A ladder of bounds on the lowest ¹Σ⁺, ³Σ⁺ and ³Π levels of NeF¹⁷⁺ at R = 0.2 bohr

Two electrons move in the continuum around fixed nuclei: Ne and F are a distance R apart, where R = 0.2. In atomic units Ĥ = h₁ + h₂ + 1/r₁₂, with h = −∇²/2 − 10/r_Ne − 9/r_F. Energies omit the nuclear repulsion, 90/0.2 = 450. The point group is C∞v, of whose rotations about the z axis only multiples of 45° are used to sort the states. In each of the sectors ¹Σ⁺ (totally symmetric), ³Σ⁺ and ³Π (transforming like x), the levels are E₀ ≤ E₁ ≤ …, with each multiplet counted once. Enclose E₀.

Bounds are rounded outwards (lower ones and ρ down, upper ones up). Percentage gaps come from the printed numbers.

The simplest bound unites the centres. With the hydrogen-like g_A = −∇²/2 − 19/r_A, h = (10/19)g_Ne + (9/19)g_F, so dropping the repulsion and filling each g's shells gives at least −361 for singlets (1s²) and −225.625 for triplets (1s 2s). The states of h below −14.9 are counted by the eigenvalues above 1 of its Birman–Schwinger kernel. Expanding that in 1300 Sturmians, with a bound on the rest, shows that eigenvalue number 15 is at most 0.915, so there are only 14: 6×σ + 3×π + δ. Gaussian orbitals |i⟩ approximate those, and 3×σ + 2×π more, marked °, allow for correlation. Bounds on their residuals prove h ≥ Σ eᵢ|i⟩⟨i| − 14.9(1 − P), where P projects on all 21. These are the main ones used below, with their radius about the centre of charge, their mean inverse distance from each kind of centre (which shows where they sit) and their e:

orbital | √⟨r²⟩ | ⟨1/r_Ne⟩ | ⟨1/r_F⟩ | e
1σ | 0.158 | 8.98 | 7.71 | −102.162
2σ | 0.231 | 6.67 | 7.22 | −59.458
1π | 0.336 | 3.74 | 3.67 | −39.124
3σ | 0.463 | 3.10 | 2.92 | −33.077
4σ | 0.62 | 2.43 | 2.52 | −22.981
5σ | 0.55 | 2.35 | 2.36 | −21.140
2π | 0.58 | 2.18 | 2.18 | −20.428
3π | 0.78 | 1.80 | 1.78 | −18.260
4π° | 0.40 | 4.45 | 4.70 | −4.118

¹Σ⁺ has 9·10/2 (σ⊗σ) + 5·6/2 (π⊗π) + 1·2/2 (δ⊗δ) = 61 configurations. ³Σ⁺ has 9·8/2 (σ⊗σ) + 5·4/2 (π⊗π) = 46 configurations. ³Π has 9·5 (σ⊗π) + 5·1 (π⊗δ) = 50 configurations. Without repulsion a configuration has its bare energy, the sum of its e. A state with an electron outside P is only known to lie above −102.162 − 14.9 = −117.062, a ceiling on every bound from these orbitals. Bazley's projection restores part of the repulsion: by Cauchy–Schwarz, 1/r₁₂ is at least the operator that is (Q r₁₂ Q)⁻¹ on a set Q of configurations and 0 elsewhere, so that replacement lowers every level.

Alone in Q, a configuration is lifted by 1/⟨r₁₂⟩, which is less than its true ⟨1/r₁₂⟩, while the others stay at their bare energies. The lowest few are:

sector | configuration | bare | ⟨r₁₂⟩ | bare + 1/⟨r₁₂⟩ | ⟨1/r₁₂⟩
¹Σ⁺ | (1σ)² | −102.162 − 102.162 = −204.324 | 0.2028 | −199.39 | 6.50
¹Σ⁺ | 1σ 2σ | −102.162 − 59.458 = −161.620 | 0.2116 | −156.89 | 6.53
¹Σ⁺ | 1σ 3σ | −102.162 − 33.077 = −135.239 | 0.4508 | −133.02 | 3.05
¹Σ⁺ | 1σ 4σ | −102.162 − 22.981 = −125.143 | 0.5985 | −123.47 | 2.31
³Σ⁺ | 1σ 2σ | −102.162 − 59.458 = −161.620 | 0.2990 | −158.28 | 3.88
³Σ⁺ | 1σ 3σ | −102.162 − 33.077 = −135.239 | 0.4592 | −133.06 | 2.53
³Σ⁺ | 1σ 4σ | −102.162 − 22.981 = −125.143 | 0.6018 | −123.48 | 2.01
³Σ⁺ | 1σ 5σ | −102.162 − 21.140 = −123.302 | 0.5343 | −121.43 | 2.25
³Π | 1σ 1π | −102.162 − 39.124 = −141.286 | 0.3596 | −138.51 | 3.28
³Π | 1σ 2π | −102.162 − 20.428 = −122.590 | 0.5596 | −120.80 | 2.12
³Π | 1σ 3π | −102.162 − 18.260 = −120.422 | 0.7442 | −119.08 | 1.69
³Π | 1σ 4π° | −102.162 − 4.118 = −106.280 | 0.3641 | −103.53 | 3.82

With Q made of all configurations of the lowest orbitals (10 s in all), each sector's first two levels are bounded as follows:

orbitals | size of Q in ¹Σ⁺ | E₀ ≥ | E₁ ≥ | size of Q in ³Σ⁺ | E₀ ≥ | E₁ ≥ | size of Q in ³Π | E₀ ≥ | E₁ ≥
1 | 1 | −199.394 | −161.620 | 0 | −161.620 | −135.239 | 0 | −141.286 | −122.590
2 | 3 | −199.231 | −156.882 | 1 | −158.276 | −135.239 | 0 | −141.286 | −122.590
4 | 4 | −199.191 | −156.882 | 1 | −158.276 | −135.239 | 2 | −138.505 | −122.590
5 | 7 | −199.065 | −156.877 | 3 | −158.215 | −133.061 | 3 | −138.470 | −122.590
7 | 16 | −199.035 | −156.680 | 10 | −158.155 | −133.041 | 5 | −138.469 | −122.590
14 | 28 | −198.987 | −156.667 | 18 | −158.137 | −132.961 | 21 | −138.354 | −120.790
17 | 39 | −198.888 | −156.159 | 27 | −158.032 | −132.946 | 32 | −138.329 | −120.611
21 | 61 | −198.434 | −155.857 | 46 | −157.857 | −132.774 | 50 | −138.132 | −120.602

For a normalized ψ of K symmetrized correlated Gaussians, λ = ⟨Ĥ⟩ is an upper bound and r = (Ĥ − λ)ψ is the residual. If λ < ρ ≤ E₁, then (Ĥ − E₀)(Ĥ − ρ) ≥ 0, which gives Temple's E₀ ≥ λ − ‖r‖²/(ρ − λ). Even with half its kinetic energy, h is certified to stay above −153. So with T the electrons' kinetic energy and any s > 0, Ĥ + c ≥ (T + s)/2 for c = 306 + s/2. Dividing the product by Ĥ + c discounts the residual's short wavelengths, and gives the weighted bound E₀ ≥ λ − μ(ρ + c)/(ρ − λ) for a certified μ ≥ 2⟨r|(T + s)⁻¹|r⟩. Both norms are rounded up far enough to cover the rounding of λ.

¹Σ⁺ has ρ = −155.86, s = 50 and c = 331:

K | λ | ‖r‖² | μ | Temple's bound | weighted bound | seconds
4 | −195.916 | 5030 | 4.18 | −321.5 | −214.193 | 0.2
8 | −197.410 | 3590 | 1.27 | −283.9 | −202.764 | 0.5
16 | −197.846 | 1760 | 0.220 | −239.8 | −198.764 | 1.1
32 | −197.920 | 813 | 0.0295 | −217.3 | −198.043 | 2.4
64 | −197.9299 | 307 | 0.00253 | −205.23 | −197.9405 | 5.1
128 | −197.930730 | 113 | 0.000170 | −200.62 | −197.931438 | 13
256 | −197.9307797 | 51.5 | 2.12×10⁻⁵ | −199.16 | −197.9308680 | 41

In the last row ρ − λ = 42.0707797, so the weighted bound subtracts 2.12×10⁻⁵·175.14/42.0707797 ≤ 0.0000883.

³Σ⁺ has ρ = −132.78, s = 50 and c = 331:

K | λ | ‖r‖² | μ | Temple's bound | weighted bound | seconds
4 | −154.631 | 5810 | 6.18 | −420.6 | −210.693 | 0.2
8 | −156.769 | 3890 | 2.04 | −319.0 | −173.626 | 0.5
16 | −157.599 | 2170 | 0.400 | −245.1 | −160.794 | 1
32 | −157.747 | 985 | 0.0510 | −197.2 | −158.152 | 2.0
64 | −157.7667 | 402 | 0.00418 | −173.9 | −157.7999 | 4.5
128 | −157.76816 | 142 | 0.000315 | −163.46 | −157.77066 | 12
256 | −157.768259 | 53.2 | 4.41×10⁻⁵ | −159.90 | −157.768609 | 37

In the last row ρ − λ = 24.988259, so the weighted bound subtracts 4.41×10⁻⁵·198.22/24.988259 ≤ 0.000350.

³Π has ρ = −120.61, s = 100 and c = 356 (its Gaussians also reach ³Φ, which Bazley's bound puts above −117.062):

K | λ | ‖r‖² | μ | Temple's bound | weighted bound | seconds
4 | −136.288 | 3150 | 3.12 | −337.3 | −183.132 | 0.3
8 | −137.579 | 1730 | 0.709 | −239.6 | −147.415 | 0.8
16 | −137.974 | 1030 | 0.140 | −197.3 | −139.872 | 1.7
32 | −138.035 | 467 | 0.0191 | −164.9 | −138.294 | 2.9
64 | −138.0425 | 208 | 0.00297 | −150.0 | −138.0827 | 6.8
128 | −138.04353 | 86.8 | 0.000734 | −143.03 | −138.05345 | 16
256 | −138.04374 | 48.2 | 0.000182 | −140.81 | −138.04620 | 52

In the last row ρ − λ = 17.43374, so the weighted bound subtracts 0.000182·235.39/17.43374 ≤ 0.00246.

Here are the lower bounds together. In brackets is each one's gap to the best upper bound, relative to the ionization energy (the ion's ground energy, from a separate trial function, less this level's upper bound: −102.159 + 197.930 = 95.771 for ¹Σ⁺, −102.159 + 157.768 = 55.609 for ³Σ⁺, −102.159 + 138.043 = 35.884 for ³Π).

method | ¹Σ⁺ | ³Σ⁺ | ³Π
united centres | −361 (170%) | −225.625 (122%) | −225.625 (244%)
bare | −204.324 (6.7%) | −161.620 (6.9%) | −141.286 (9.0%)
Bazley, one configuration | −199.394 (1.5%) | −158.276 (0.91%) | −138.506 (1.3%)
Bazley, 21 orbitals | −198.434 (0.53%) | −157.857 (0.16%) | −138.132 (0.25%)
Temple | −199.16 (1.3%) | −159.90 (3.8%) | −140.81 (7.7%)
weighted | −197.9308680 (0.000092%) | −157.768609 (0.00063%) | −138.04620 (0.0069%)
E₀ ∈ | [−197.9308680, −197.9307797] | [−157.768609, −157.768259] | [−138.04620, −138.04374]

³Σ⁺ − ¹Σ⁺ is in [40.1621707, 40.1626090], and the first row whose bound on ³Σ⁺ proves that order is "bare". ³Π − ¹Σ⁺ is in [59.8845797, 59.8871280], and the first row whose bound on ³Π proves that order is "bare". Adding 450 for the centres puts ¹Σ⁺ above 252.069, at least 345.916 above separated ground-state Ne⁸⁺ + F⁹⁺ (at most −(10 − 5/16)² ≤ −93.847, by a screened 1s² trial function). Adding 450 for the centres puts ³Σ⁺ above 292.231, at least 382.731 above separated ground-state Ne⁹⁺ + F⁸⁺ (−50 − 81/2 = −90.5). The lowest triplet is ³Σ⁺, as the same methods give ³Π ≥ −138.04620, ³Δ ≥ −119.754 and at least −117.062 in every other sector. The last trial functions have these means, which are not bounds (Σ runs over the electrons, and equivalent centres are averaged):

state | kinetic energy | r₁₂ | 1/r₁₂ | Σ1/r_Ne | Σ1/r_F
¹Σ⁺ | 110.766 | 0.209 | 6.280 | 17.692 | 15.340
³Σ⁺ | 126.748 | 0.303 | 3.819 | 15.522 | 14.791
³Π | 86.085 | 0.369 | 3.196 | 12.588 | 11.272